The minimal polynomial of six Pauli strings on two qubits

Each site has a spin ½ with Pauli matrices X, Y, Z, and a string is a product of these. Without writing a matrix, find the lowest eigenvalue E₀ of
  (a) H = 2Y₂ + X₁X₂ + 2Z₁X₂ + 2Y₁X₂ − 2Z₁Z₂ + Y₁Z₂
  (b) H = 4Y₂ + 2X₁X₂ + Z₁X₂ − 3Y₁X₂ + 2Z₁Z₂ + 2Y₁Z₂
  (c) H = −2Y₂ − 2X₁X₂ − 2Z₁X₂ − Y₁X₂ − Z₁Z₂ + 2Y₁Z₂
  (d) H = Y₂ − 2X₁X₂ − 3Z₁X₂ − 2Y₁X₂ − 3Z₁Z₂ − 3Y₁Z₂

Bounds are rounded outwards (lower ones down, upper ones up). Percentages come from the rounded numbers as printed, and are rounded up.

(a) In H², only commuting pairs leave cross terms:
  2(X₁X₂)(−2Z₁Z₂) = 4Y₁Y₂
  2(X₁X₂)(Y₁Z₂) = 2Z₁Y₂
  2(2Z₁X₂)(Y₁Z₂) = −4X₁Y₂
  2(2Y₁X₂)(−2Z₁Z₂) = −8X₁Y₂
Multiplying on,
  H² = 18 + 4Y₁Y₂ + 2Z₁Y₂ − 12X₁Y₂
  H³ = 36Y₂ + 28X₁X₂ + 48Z₁X₂ + 60Y₁X₂ − 64Z₁Z₂ + 44Y₁Z₂ + 8Y₁ + 4X₁Z₂ + 4Z₁ − 24X₁
  H⁴ = 488 + 144Y₁Y₂ + 72Z₁Y₂ − 432X₁Y₂

Try H⁴ = a + bH + cH² + dH³. Four of the coefficients require
  Y₁Y₂: 4c = 144
  Y₁: 8d = 0
  constant: a + 18c = 488
  Y₂: 2b + 36d = 0
The only solution is a = −160, b = 0, c = 36, d = 0, and it fits every string. No lower degree works, so the eigenvalues are exactly the roots of x⁴ − 36x² + 160. The largest x² is 18 + 2√41 ≈ 30.8062, so E₀ = −√(18 + 2√41).

For comparison, take the state (unnormalized, with Z = 1 on ↑):
  (1 − 4i)|↑↑⟩ + (−1 + i)|↑↓⟩ + (−1 − i)|↓↑⟩ − 4|↓↓⟩ on sites 1 and 2, with ⟨Y₂⟩ = −14/37, ⟨X₁X₂⟩ = −8/37, ⟨Y₁X₂⟩ = −28/37, ⟨Y₁Z₂⟩ = ⟨Z₁X₂⟩ = −18/37, ⟨Z₁Z₂⟩ = 29/37
This gives ⟨H⟩ = 2·(−14/37) − 8/37 + 2·(−18/37) + 2·(−28/37) − 2·(29/37) − 18/37 = −204/37 ≤ −5.5135. So −5.5504 ≤ E₀ ≤ −5.5503, and that state misses at most 0.67% of E₀.

(b) The cross terms are
  2(2X₁X₂)(2Z₁Z₂) = −8Y₁Y₂
  2(2X₁X₂)(2Y₁Z₂) = 8Z₁Y₂
  2(Z₁X₂)(2Y₁Z₂) = −4X₁Y₂
  2(−3Y₁X₂)(2Z₁Z₂) = −12X₁Y₂
Multiplying on,
  H² = 38 − 8Y₁Y₂ + 8Z₁Y₂ − 16X₁Y₂
  H³ = 152Y₂ + 108X₁X₂ + 70Z₁X₂ − 146Y₁X₂ + 140Z₁Z₂ + 108Y₁Z₂ − 32Y₁ + 16X₁Z₂ + 32Z₁ − 64X₁
  H⁴ = 1828 − 608Y₁Y₂ + 608Z₁Y₂ − 1216X₁Y₂

Try H⁴ = a + bH + cH² + dH³. Four of the coefficients require
  Y₁Y₂: −8c = −608
  Y₁: −32d = 0
  constant: a + 38c = 1828
  Y₂: 4b + 152d = 0
The only solution is a = −1060, b = 0, c = 76, d = 0, which fits every string and gives x⁴ − 76x² + 1060. The largest x² is 38 + 8√6 ≈ 57.5959, so E₀ = −√(38 + 8√6).

For comparison, take the state:
  (1 + i)|↑↑⟩ + (−3 − 4i)|↑↓⟩ + 6|↓↑⟩ + (1 − 3i)|↓↓⟩ on sites 1 and 2, with ⟨Y₂⟩ = ⟨Y₁Z₂⟩ = −38/73, ⟨X₁X₂⟩ = −40/73, ⟨Y₁X₂⟩ = 40/73, ⟨Z₁X₂⟩ = −26/73, ⟨Z₁Z₂⟩ = −49/73
This gives ⟨H⟩ = 4·(−38/73) + 2·(−40/73) − 26/73 − 3·(40/73) + 2·(−49/73) + 2·(−38/73) = −552/73 ≤ −7.5616. So −7.5892 ≤ E₀ ≤ −7.5891, and that state misses at most 0.37% of E₀.

(c) The cross terms are
  2(−2X₁X₂)(−Z₁Z₂) = −4Y₁Y₂
  2(−2X₁X₂)(2Y₁Z₂) = −8Z₁Y₂
  2(−2Z₁X₂)(2Y₁Z₂) = 8X₁Y₂
  2(−Y₁X₂)(−Z₁Z₂) = 2X₁Y₂
Multiplying on,
  H² = 18 − 4Y₁Y₂ − 8Z₁Y₂ + 10X₁Y₂
  H³ = −36Y₂ − 56X₁X₂ − 56Z₁X₂ − 28Y₁X₂ − 36Z₁Z₂ + 72Y₁Z₂ + 8Y₁ + 16Z₁ − 20X₁
  H⁴ = 504 − 144Y₁Y₂ − 288Z₁Y₂ + 360X₁Y₂

Try H⁴ = a + bH + cH² + dH³. Four of the coefficients require
  Y₁Y₂: −4c = −144
  Y₁: 8d = 0
  constant: a + 18c = 504
  Y₂: −2b − 36d = 0
The only solution is a = −144, b = 0, c = 36, d = 0, which fits every string and gives x⁴ − 36x² + 144. The largest x² is 18 + 6√5 ≈ 31.4164, so E₀ = −√(18 + 6√5).

For comparison, take the state:
  (3 − 3i)|↑↑⟩ + (1 − 2i)|↑↓⟩ + (−2 − 3i)|↓↑⟩ + 5|↓↓⟩ on sites 1 and 2, with ⟨Y₂⟩ = 24/61, ⟨X₁X₂⟩ = ⟨Z₁X₂⟩ = 38/61, ⟨Y₁X₂⟩ = 16/61, ⟨Y₁Z₂⟩ = −50/61, ⟨Z₁Z₂⟩ = 25/61
This gives ⟨H⟩ = −2·(24/61) − 2·(38/61) − 2·(38/61) − 16/61 − 25/61 + 2·(−50/61) = −341/61 ≤ −5.5901. So −5.6051 ≤ E₀ ≤ −5.605, and that state misses at most 0.27% of E₀.

(d) The cross terms are
  2(−2X₁X₂)(−3Z₁Z₂) = −12Y₁Y₂
  2(−2X₁X₂)(−3Y₁Z₂) = 12Z₁Y₂
  2(−3Z₁X₂)(−3Y₁Z₂) = −18X₁Y₂
  2(−2Y₁X₂)(−3Z₁Z₂) = 12X₁Y₂
Multiplying on,
  H² = 36 − 12Y₁Y₂ + 12Z₁Y₂ − 6X₁Y₂
  H³ = 36Y₂ − 144X₁X₂ − 126Z₁X₂ − 54Y₁X₂ − 120Z₁Z₂ − 150Y₁Z₂ − 12Y₁ + 60X₁Z₂ + 12Z₁ − 6X₁
  H⁴ = 1620 − 864Y₁Y₂ + 864Z₁Y₂ − 432X₁Y₂

Try H⁴ = a + bH + cH² + dH³. Four of the coefficients require
  Y₁Y₂: −12c = −864
  Y₁: −12d = 0
  constant: a + 36c = 1620
  Y₂: b + 36d = 0
The only solution is a = −972, b = 0, c = 72, d = 0, which fits every string and gives x⁴ − 72x² + 972 = (x² − 54)(x² − 18). The factor x² − 54 first vanishes at −3√6 ≈ −7.35 and x² − 18 first vanishes at −3√2 ≈ −4.24. The lowest root is −3√6 ≈ −7.3485.

Dividing out that root leaves q(x) = x³ − 3√6 x² − 18x + 54√6, with q(E₀) = −216√6, and the projector on the lowest level is
  q(H)/q(E₀) = (1/4)[1 − (√6/18)Y₂ + (√6/3)X₁X₂ + (2√6/9)Z₁X₂ + (√6/18)Y₁X₂ + (11√6/54)Z₁Z₂ + (8√6/27)Y₁Z₂ − (2/3)Y₁Y₂ + (2/3)Z₁Y₂ − (1/3)X₁Y₂ + (√6/27)Y₁ − (5√6/27)X₁Z₂ − (√6/27)Z₁ + (√6/54)X₁].
Its trace is 4·(1/4) = 1, the number of ground states, and each coefficient in the bracket is that string's mean over them. As a check, ⟨H⟩ = −√6/18 − 2·(√6/3) − 3·(2√6/9) − 2·(√6/18) − 3·(11√6/54) − 3·(8√6/27) = −3√6.